Quantum Max Cut on a heptagonal antiprism, with weights

On 14 qubits, hᵢⱼ = (1 − SWAPᵢⱼ)/2 projects on a singlet. Bound the top eigenvalue λ of Σ w hᵢⱼ over the 28 edges:
w = 3 on 1–2, 1–7, 2–3, 3–4, 4–5, 5–6, 6–7, 8–9, 8–14, 9–10, 10–11, 11–12, 12–13, 13–14
w = 2 on 1–8, 1–9, 2–9, 2–10, 3–10, 3–11, 4–11, 4–12, 5–12, 5–13, 6–13, 6–14, 7–8, 7–14

Bounds are rounded outwards (lower ones down, upper ones up). Percentages come from the printed bounds, and the share of λ that the matching achieves is rounded down.

Any state's score bounds λ from below. A maximum cut, {1,3,5,7,9,11,13,14} | {2,4,6,8,10,12}, misses 1–7, 1–9, 2–10, 3–11, 4–12, 5–13, 7–14, 13–14, and scores 52/2 as a product state. Singlets on the matching 1–9, 2–3, 4–5, 6–7, 8–14, 10–11, 12–13 leave 1/4 on the other edges, and score 20 + 50/4 = 32.5.

From above, a star of d edges has Σh ≤ (d+1)/2, so the positive parts of 2⟨h⟩ − 1 form a fractional matching. Its dual, yᵢ + yⱼ ≥ w with y = 3/2 on every vertex, gives λ ≤ (70 + 21)/2 = 45.5.

Squares of Hermitian operators are nonnegative, and expand by h² = h and {hᵢⱼ, hᵢₖ} = (hᵢⱼ + hᵢₖ − hⱼₖ)/2. Images are under the 28 symmetries generated by (2 7)(3 6)(4 5)(8 9)(10 14)(11 13), (1 2 3 4 5 6 7)(8 9 10 11 12 13 14) and (1 8 7 14 6 13 5 12 4 11 3 10 2 9).
  (5 − 3(h₁,₂ + h₁,₇) − (h₁,₈ + h₁,₉))² = 25 − 13.5(h₁,₂ + h₁,₇) − 5.5(h₁,₈ + h₁,₉) − 4.5h₂,₇ − 1.5(h₂,₈ + h₂,₉ + h₇,₈ + h₇,₉) − 0.5h₈,₉, weight 8, 14 images
  (7 − 4(h₁,₂ + h₁,₇) − 2(h₁,₈ + h₁,₉))² = 49 − 24(h₁,₂ + h₁,₇) − 14(h₁,₈ + h₁,₉) − 8h₂,₇ − 4(h₂,₈ + h₂,₉ + h₇,₈ + h₇,₉) − 2h₈,₉, weight 13, 14 images
The weighted sum is ≥ 0, with constant 14×8×25 + 14×13×49 = 11718. Dropping non-edges, each coefficient of −h should reach 290w:
  14 edges like 1–2: 2×8×13.5 + 8×0.5 + 2×13×24 + 13×2 = 870
  14 edges like 1–8: 2×8×5.5 + 2×8×1.5 + 2×13×14 + 2×13×4 = 580
So λ ≤ 11718/290 < 40.4069.

Diagonalization certifies 36.7335 ≤ λ ≤ 36.7336. Measured from the lower end, the stars are 24% off and these squares 10%. At level k of a hierarchy, a semidefinite program finds the best sum of squares of degree-k polynomials in Paulis or swaps:
  Pauli level 1 (7 moments): λ ≤ 50.5535, 38% off
  swap level 1 (145 moments, 0.1 s): λ ≤ 38.3005, 4.3% off
  Pauli level 2 (145 moments, 0.2 s): λ ≤ 37.2836, 1.5% off

Uncertified ⟨h⟩ at swap level 1 (in brackets, the top eigenstate), for one edge of each symmetry class: 0.68 (0.64) on 1–2, 0.34 (0.35) on 1–8. The relaxation puts 7.612 on the 21 pairs within {1…7}, where a total spin ≥ 1/2 allows (7 − 1)(7 + 3)/8 = 7.5. That constraint with its symmetry images gives 38.1811, closing 8% of the gap.

Total spin 7 scores 0. For each lower total spin S, the top eigenvalue, and its bound from swap level 1 with ⟨hS²⟩ = S(S+1)⟨h⟩ imposed:
  S = 6, irrep [13,1], dimension 14 − 1 = 13: x/2 ≈ 8.148, where x³ − 35x² + 392x − 1421 = 0; bound 9.000
  S = 5, irrep [12,2], dimension 91 − 14 = 77: 15.727; bound 17.510
  S = 4, irrep [11,3], dimension 364 − 91 = 273: 22.401; bound 24.610
  S = 3, irrep [10,4], dimension 1001 − 364 = 637: 28.096; bound 30.229
  S = 2, irrep [9,5], dimension 2002 − 1001 = 1001: 32.387; bound 34.376
  S = 1, irrep [8,6], dimension 3003 − 2002 = 1001: 35.417; bound 37.123
  S = 0, irrep [7,7], dimension 3432 − 3003 = 429: 36.734; bound 38.300
Only S = 0 and 1 have bounds reaching λ.

By the printed squares alone, the matching achieves 32.5/40.4069 ≥ 80.4% of λ.